Sums of squares for the gap of a 5-state chain with a matrix-product ground state

On an infinite chain with the states |0⟩, |1⟩, |2⟩, |3⟩, |4⟩, Ω has amplitudes ⋯A(s₁)A(s₂)⋯, where
A(0) = [[0,0,1], [−1,0,0], [0,2,0]]
A(1) = [[1,0,0], [0,1,0], [0,0,−2]]
A(2) = [[0,1,0], [0,0,2], [−1,0,0]]
A(3) = [[0,0,1], [−2,0,0], [0,−2,0]]
A(4) = [[0,1,0], [0,0,1], [−2,0,0]]
In H = Σhᵢ, each h = 3P₁ + P₂ + P₃ acts on 2 adjacent sites. The P's project on the spans of these vectors:
P₁: |00⟩ + |03⟩ + |30⟩ − 2|41⟩; 2|00⟩ + |03⟩ + |12⟩ + |14⟩ − |30⟩ + |33⟩; 2|00⟩ − |03⟩ − |14⟩ − |30⟩ + |33⟩ − |41⟩; |00⟩ − |14⟩ − 2|21⟩ + |30⟩ + |33⟩ + |41⟩; 3|12⟩ − 2|14⟩ + |33⟩ + |41⟩
P₂: |10⟩ − |22⟩ + |24⟩ − |31⟩ − |42⟩; |10⟩ + |13⟩ − 2|22⟩ + |42⟩; |01⟩ − |10⟩ − |13⟩ − |31⟩ + 2|44⟩; 2|10⟩ + |13⟩ + |22⟩ − |24⟩ − 2|42⟩; 2|01⟩ + |10⟩ − |13⟩ + |22⟩ + |24⟩ − |31⟩ + |42⟩ − 3|44⟩
P₃: |34⟩ − |43⟩; |02⟩ − |11⟩ − |20⟩ − |23⟩ + |40⟩; |02⟩ − |11⟩ + |20⟩ − |23⟩ + |32⟩ − 2|40⟩; |02⟩ − |04⟩ − 2|11⟩ + |20⟩ + |23⟩ − |32⟩ − |34⟩ − |40⟩; |04⟩ − |11⟩ + |20⟩ + |23⟩ + |32⟩ − 2|34⟩ − |40⟩ − |43⟩; 2|02⟩ − 2|04⟩ + |20⟩ + |23⟩ + |32⟩ − |34⟩
Bound the bulk gap Δ.

All bounds are rounded outwards (lower ones down, upper ones up). The percentage width comes from the printed bounds.

The entries of A(s₁)A(s₂) give the 2-site states that occur in Ω:
(1,1): −|02⟩ − 2|04⟩ + |11⟩ − |20⟩ − 2|23⟩ − |32⟩ − 2|34⟩ − |40⟩ − 2|43⟩
(1,2): 2|00⟩ − 2|03⟩ + |12⟩ + |14⟩ + |21⟩ + 2|30⟩ − 2|33⟩ + |41⟩
(1,3): −2|01⟩ + |10⟩ + |13⟩ + 2|22⟩ + |24⟩ − 2|31⟩ + 2|42⟩ + |44⟩
(2,1): −|01⟩ − |10⟩ − 2|13⟩ − 2|22⟩ − 4|24⟩ − 2|31⟩ − |42⟩ − 2|44⟩
(2,2): −|02⟩ − |04⟩ + |11⟩ + 4|20⟩ − 4|23⟩ − 2|32⟩ − 2|34⟩ + 2|40⟩ − 2|43⟩
(2,3): −|00⟩ − |03⟩ + 2|12⟩ + |14⟩ − 4|21⟩ − 2|30⟩ − 2|33⟩ − 2|41⟩
(3,1): −2|00⟩ − 4|03⟩ + 2|12⟩ + 4|14⟩ − |21⟩ + 2|30⟩ + 4|33⟩ − 2|41⟩
(3,2): 2|01⟩ − 4|10⟩ + 4|13⟩ − |22⟩ − |24⟩ − 2|31⟩ − 2|42⟩ − 2|44⟩
(3,3): 4|02⟩ + 2|04⟩ + 4|11⟩ − |20⟩ − |23⟩ − 4|32⟩ − 2|34⟩ − 2|40⟩ − 2|43⟩
They span 9 of 25 dimensions. Products of length 2 span all 3×3 matrices and 3 sites have exactly 9 zero-energy states. So on any longer stretch those differ only by their end indices, and Ω is the infinite chain's only one.

The transfer map E(X) = ΣA(s)XA(s)ᵀ is [[1,2,2], [5,1,5], [5,8,4]] on X₁₁,X₂₂,X₃₃ and [[1,3,−3], [2,−2,−4], [−3,0,−2]] on X₁₂,X₂₃,X₃₁ (likewise transposed). From (x + 4)(x + 1)(x − 11)(x³ + 3x² − 15x − 70)² = 0 its top eigenvalue is λ = 11, with left eigenvector L = diag(1, 1, 1) and right R = diag(1, 2, 3). The next in modulus is 4.29, so the correlation length is 1.06.

One site has density matrix [[12,0,0,−3,0], [0,15,0,0,0], [0,0,15,0,10], [−3,0,0,15,0], [0,0,10,0,9]]/66. A single mode Σₓe^(ikx)(Oₓ − ⟨O⟩)Ω is orthogonal to Ω, so Δ is at most its energy f/S, where f and S are the Fourier sums over all x of ⟨O₀†HOₓ⟩ and of the connected Cₓ = ⟨O₀†Oₓ⟩. Cₓ and S come from unrounded values. The 9 best distinct bounds from the |s⟩⟨t|, with k the best multiple of π/2 or π/3 for each O:
O | ⟨O⟩ | C₀, C₁, C₂ | f | k | S | Δ ≤
|1⟩⟨2| | 0 | 5/22, −4/121, 25/7986 | 0.382 + 0.0240 cos k | π | 0.293 | 1.23
|1⟩⟨3| | 0 | 5/22, −3/121, 61/3993 | 0.474 + 0.0852 cos k | π | 0.327 | 1.19
|2⟩⟨1| | 0 | 5/22, −4/121, 25/7986 | 0.440 + 0.0551 cos k | π | 0.293 | 1.32
|2⟩⟨3| | 0 | 5/22, 5/121, 56/3993 | 0.3952 − 0.02031 cos k | 0 | 0.3568 | 1.06
|3⟩⟨0| | −1/22 | 87/484, −23/1452, 0.00707 | 0.2514 + 0.02693 cos k | π | 0.2341 | 0.959
|3⟩⟨1| | 0 | 5/22, −3/121, 61/3993 | 0.364 − 0.0308 cos k | π | 0.327 | 1.21
|3⟩⟨2| | 0 | 5/22, 5/121, 56/3993 | 0.438 − 0.0245 cos k | 0 | 0.357 | 1.16
|3⟩⟨4| | 0 | 3/22, 4/121, 62/3993 | 0.219 − 0.0231 cos k | 0 | 0.252 | 0.778
|4⟩⟨3| | 0 | 5/22, 4/121, 62/3993 | 0.435 − 0.0183 cos k | 0 | 0.343 | 1.22
Optimizing a plane wave of one tensor B that replaces the A's on 1, 2, 3 sites (36, 180, 900 parameters, 4 s) gives Δ ≤ 0.224, 0.179, 0.174 at k = 0.

Lower bounds. Let εₘ be the least nonzero level of m consecutive terms with open ends. Terms more than 1 apart commute, so their products are ≥ 0, and ‖h‖ ≤ 3. Squaring the block and adding its translates, as Knabe did, then gives Δ ≥ (mεₘ − 3)/(m − 1), which no length below makes positive. More flexibly, a semidefinite program makes Σᵢⱼhᵢhⱼ/(m − |i − j|) − γΣhᵢ/m + Y⊗1 − 1⊗Y ≥ 0 on the block, where Y acts on the excited states of m − 1 terms, within each class of strings that they connect. Over all translates Y cancels and only distant products are missing, so H² ≥ γH and Δ ≥ γ.
m | largest matrix | εₘ ≥ | unknowns in Y | γ | seconds
2 | 42 | 0.1179 | 51 | fails (≈ −0.88) | 0.04
3 | 209 | 0.1604 | 2301 | 0.0675 | 4

What mattered at m = 3. Each version of that inequality is limited by a worst block state (uncertified), whose products at distance 0, 1, … add up to about the best γ, in units of its energy. With Y = 0 it has 23, 51, 26% of its energy on successive terms, whereas Y forces equal shares.
version | % of its energy in the leading parts of h | products by distance | γ
Y = 0 | P₁: 48, P₃: 40, P₂: 12 | 1.963, −2.684, 0.144 | none
no products beyond distance 1 | P₁: 40, P₃: 38, P₂: 22 | 1.802, −2.179 | none
full | P₃: 41, P₁: 32, P₂: 27 | 1.6485, −1.7034, 0.1224 | 0.0675
The best trial state puts 44, 17, 39% of its energy in P₁, P₂, P₃.

So 0.0675 ≤ Δ ≤ 0.174, a width of 61% of the upper bound. A ring of 6 sites has gap 0.172 (uncertified).